Sums of squares for a spin-½ chain with XXZ, ZXX, XZ, ZX and Z terms

Each site n ∈ ℤ has a spin ½, with Pauli matrices Xₙ, Yₙ, Zₙ, and

H = Σₙ [XₙXₙ₊₁Zₙ₊₂ + ZₙXₙ₊₁Xₙ₊₂ − 0.75 (XₙZₙ₊₁ + ZₙXₙ₊₁) − 0.5 Zₙ].

Bound the ground-state energy per site, e, by writing H as a constant plus squares.

Bounds are rounded outwards (lower ones down, upper ones up). Gaps come from the printed numbers.

Term by term, e ≥ −4. Anticommuting terms do better, with a term shared among its translates where that helps: (X₁X₂Z₃ − 0.75X₁Z₂ − 0.5Z₁)² = 1.8125 and (0.5Z₁X₂X₃ + 0.5Z₂X₃X₄ − 0.75Z₃X₄)² = 1.0625, so e ≥ −√1.8125 − √1.0625 ≥ −2.378.

A square A†A has a nonnegative mean, and a Pauli string's lies in [−1, 1]. Write ≃ for equality once summed over translates.
A = 4 − 3X₁Z₂ + 2X₁X₂Z₃ + 2X₂X₃Z₄ has A†A = 33 − 24X₁Z₂ + 16X₁X₂Z₃ + 16X₂X₃Z₄ ≃ 33 − 24X₁Z₂ + 32X₁X₂Z₃.
B = Z₁ − X₂ − 2Z₁Z₂ − 2iY₂X₃ has B†B = 10 − 4Z₂ − 2Z₁X₂ − 4Z₂X₃ + 8Z₁X₂X₃ ≃ 10 − 4Z₁ − 6Z₁X₂ + 8Z₁X₂X₃.
The summand of H is then ≃ 0.03125 A†A + 0.125 B†B − 2.28125, so e ≥ −2.28125.

A better choice:
C = 4 − Z₂ − 2X₁Z₂ − X₂Z₃ + 2X₁X₂Z₃ + 2X₂X₃Z₄ has C†C = 30 − 8Z₂ − 16X₁Z₂ − 8X₂Z₃ + 16X₁X₂Z₃ + 16X₂X₃Z₄ ≃ 30 − 8Z₁ − 24X₁Z₂ + 32X₁X₂Z₃.
D = 4 − Z₃ − Z₂X₃ − 2Z₃X₄ + 2Z₁X₂X₃ + 2Z₂X₃X₄ has D†D = 30 − 8Z₃ − 8Z₂X₃ − 16Z₃X₄ + 16Z₁X₂X₃ + 16Z₂X₃X₄ ≃ 30 − 8Z₁ − 24Z₁X₂ + 32Z₁X₂X₃.
The summand of H is then ≃ 0.03125 C†C + 0.03125 D†D − 1.875, so e ≥ −1.875.

A better choice:
E = 5 − Z₃ − 2Z₂X₃ − 2Z₃X₄ + 3Z₁X₂X₃ + 2Z₂X₃X₄ + 2Z₃X₄X₅ has E†E = 51 − 10Z₃ − 4X₄ − 8X₅ − 20Z₂X₃ − 20Z₃X₄ − 4X₄X₅ + 30Z₁X₂X₃ + 20Z₂X₃X₄ + 20Z₃X₄X₅ ≃ 51 − 12X₁ − 10Z₁ − 4X₁X₂ − 40Z₁X₂ + 70Z₁X₂X₃.
F = 12 − 2Z₃ − 5X₂Z₃ − 4X₃Z₄ + 4X₁X₂Z₃ + 4X₂X₃Z₄ + 6X₃X₄Z₅ has F†F = 257 − 40X₁ − 12X₂ − 48Z₃ − 16X₁X₂ − 120X₂Z₃ − 96X₃Z₄ + 96X₁X₂Z₃ + 96X₂X₃Z₄ + 144X₃X₄Z₅ ≃ 257 − 52X₁ − 48Z₁ − 16X₁X₂ − 216X₁Z₂ + 336X₁X₂Z₃.
G = 3 + iY₁ + X₂ − 2iY₂ − 2Z₂ + 2X₃ − Z₃ − X₂Z₃ − 2Z₂X₃ has G†G = 29 + 16X₂ − 16Z₂ + 20X₃ − 8Z₃ − 4Y₁Y₂ + 12X₂X₃ − 8X₂Z₃ + 4Y₂Y₃ − 20Z₂X₃ ≃ 29 + 36X₁ − 24Z₁ + 12X₁X₂ − 8X₁Z₂ − 20Z₁X₂.
The summand of H is then ≃ 0.0143 E†E + 0.00298 F†F + 0.0089 G†G − 1.75326 + 0.00616 X₁ − 0.00036 Z₁ − 0.00192 X₁X₂ − 0.03512 X₁Z₂ − 0.00128 X₁X₂Z₃ − 0.001 Z₁X₂X₃, so e ≥ −1.7991, after subtracting the sizes of the leftover strings.

Matrix-product states of bond dimension χ give e ≤ −1.502 (χ = 2), −1.541 (χ = 4) and −1.552 (χ = 8 to 32). From its unrounded means, the best has ⟨E†E⟩ = 6.62, ⟨F†F⟩ = 29.4 and ⟨G†G⟩ = 4.4. With their weights these contribute 0.095 + 0.088 + 0.039 = 0.222 to its excess of about 0.247 over −1.7991, and the leftover strings the rest. The best product state found has −1.356, which puts the correlation energy at about 0.196. Gaps to −1.552 below are fractions of that.

A semidefinite program finds the best squares built from all strings, of limited length, in a window of sites, with leftover terms of H bounded by their size:

most factors | most sites spanned | window | strings | e ≥ | gap | time
1 | 1 | 4 | 13 | −3.563 | 10× | 0.02 s
1 | 1 | 12 | 37 | −3.562 | 10× | 0.03 s
2 | 2 | 4 | 40 | −1.884 | 169% | 0.03 s
2 | 2 | 10 | 112 | −1.817 | 135% | 0.4 s
2 | 3 | 6 | 100 | −1.683 | 67% | 0.2 s
3 | 3 | 4 | 112 | −1.727 | 89% | 0.2 s
3 | 3 | 6 | 208 | −1.652 | 51% | 2 s
2 | 3 | 10 | 184 | −1.657 | 54% | 2 s

So −1.652 ≤ e ≤ −1.552. The lower bound comes from the row (3, 3, 6), by a separate certificate that is not printed. The row (2, 3, 6) falls from −1.683 to −1.724 when the squares may not use Xₙ anywhere, −1.705 without XₙZₙ₊₂, −1.699 without Zₙ, −1.699 without XₙXₙ₊₁, −1.696 without ZₙXₙ₊₁, −1.696 without XₙZₙ₊₁, −1.693 without XₙYₙ₊₁ and −1.693 without YₙXₙ₊₁. Other strings, which it uses no more than these, were not tested.

uncertified mean | best row's optimum | trial state
XₙXₙ₊₁Zₙ₊₂ | −0.507 | −0.460
ZₙXₙ₊₁Xₙ₊₂ | −0.507 | −0.460
XₙZₙ₊₁ | 0.425 | 0.513
ZₙXₙ₊₁ | 0.425 | 0.513
Zₙ | 0.0002 | −0.273
Xₙ | −0.403 | −0.555
XₙXₙ₊₁ | 0.087 | 0.263